Nucleation of superconductivity at a surface in a stepped magnetic field

The linearized Ginzburg–Landau operator H = −∂²/∂x² + (−i∂/∂y − A(x))² acts in the continuum half-plane, with ∂ψ/∂x = ½ψ at x = 0. The field B = A′ is 0 for 0 < x < 1, 0.5 for 1 < x < 2.5 and 1 for x > 2.5, and A(0) = 0. Enclose E, the bottom of the spectrum.

Bounds are rounded outwards (lower ones down, upper ones up), and the least values of G and the parabolas' minima are rounded down. Gaps come from the printed numbers.

Here A = 0, ½x − 0.5 and x − 1.75 in turn. For ψ = e^(iky)f(x), the potential for f is (A − k)², with lowest level E(k).

From above, take f = 8 + 2x − x² on 0 < x < 4, and 0 elsewhere.
x | ∫f² | ∫f′² | ∫Af² | ∫A²f²
0 to 1 | 376/5 | 4/3 | 0 | 0
1 to 2.5 | 16443/160 | 9/2 | 8991/256 | 296703/17920
2.5 to 4 | 4293/160 | 63/2 | 9963/320 | 691821/17920
The best k is ⟨A⟩ ≈ 0.3235, with energy 0.1823 + 0.2694 − 0.1047 + 0.1563 (the last from the boundary), so E ≤ 0.504.

At k = 0.3, for any continuous F, expanding ∫(f′ + Ff)² ≥ 0 bounds E(k) by the least of G = F′ − F² + (A − 0.3)².
x | F | G | least
0 to 0.25 | −0.5 + 0.56x | 0.4 + 0.56x − 0.3136x² | 0.400
0.25 to 0.5 | −0.47 + 0.44x | 0.3091 + 0.4136x − 0.1936x² | 0.400
0.5 to 0.75 | −0.45 + 0.4x | 0.2875 + 0.36x − 0.16x² | 0.427
0.75 to 1 | −0.42 + 0.36x | 0.2736 + 0.3024x − 0.1296x² | 0.427
1 to 1.25 | −0.46 + 0.4x | 0.8284 − 0.432x + 0.09x² | 0.429
1.25 to 1.5 | −0.51 + 0.44x | 0.8199 − 0.3512x + 0.0564x² | 0.420
1.5 to 1.75 | −0.57 + 0.48x | 0.7951 − 0.2528x + 0.0196x² | 0.412
1.75 to 2 | −0.64 + 0.52x | 0.7504 − 0.1344x − 0.0204x² | 0.400
2 to 2.25 | −0.8 + 0.6x | 0.6 + 0.16x − 0.11x² | 0.403
2.25 to 2.5 | −1.16 + 0.76x | 0.0544 + 0.9632x − 0.3276x² | 0.414
2.5 to 2.75 | −1.26 + 0.8x | 3.4149 − 2.084x + 0.36x² | 0.406
2.75 to 3 | −1.37 + 0.84x | 3.1656 − 1.7984x + 0.2944x² | 0.420
above 3 | −1.55 + 0.9x | 2.7 − 1.31x + 0.19x² | 0.441
The boundary term has the right sign, as F(0) = −0.5 ≥ −0.5, so E(0.3) ≥ 0.400, against an uncertified estimate of 0.447.

Outside −2.5 ≤ k ≤ 3.25, |A − k| ≥ 2.5 for 0 ≤ x ≤ 2.5. Any zero of A − k then has 2.5 magnetic lengths of uniform field on each side. Cut out with Neumann ends, that oscillator starts above 0.98|B|, and the potential is higher everywhere else, so E(k) ≥ 0.98. In between, E(k) − k² is a minimum of functions linear in k, so it's concave and lies above its chords. Fine step potentials bound E(k) at each node:
k | E(k) ≥ | parabola below E back to the last node (rounded) | its minimum
−2.5 | 7.240 | – | –
−0.3 | 0.692 | k² − 0.1764k + 0.5491 | 0.692 at −0.3
0.2 | 0.448 | k² − 0.3880k + 0.4856 | 0.447 at 0.19
0.28 | 0.445 | k² − 0.5175k + 0.5115 | 0.444 at 0.259
0.4 | 0.457 | k² − 0.5800k + 0.5290 | 0.444 at 0.29
1 | 0.704 | k² − 0.9883k + 0.6923 | 0.448 at 0.49
2.1 | 0.982 | k² − 2.8473k + 2.5513 | 0.524 at 1.42
3.25 | 0.999 | k² − 5.3352k + 7.7760 | 0.659 at 2.67
The weakest stretch, 0.2 to 0.28, gives E ≥ 0.444.

Finite elements at k = 0.264 give E ≤ 0.445644. Adding nodes where the bound is weakest, with each E(k) bounded to five places:
nodes | weakest k | lower | gap/max abs(B) | seconds
2 | 0.92 | −4.5 | 4.9 | 0.5
4 | 0.18 | 0.03 | 0.42 | 0.9
7 | 0.28 | 0.4426 | 0.0030 | 1
9 | 0.25 | 0.445604 | 4.0e-5 | 2
With 9 nodes, the parabolas stay above the unrounded upper bound outside [0.2, 0.28], so any minimizing k lies there.

At k = 0.264, ⟨x⟩ ≈ 1.32, ⟨(A − k)²⟩ ≈ 0.120 and E″ ≈ 1.4, and the regions hold 0.38324, 0.53571 and 0.08105 of the state (uncertified). The band dips at least 0.554 below the bulk Landau level 1.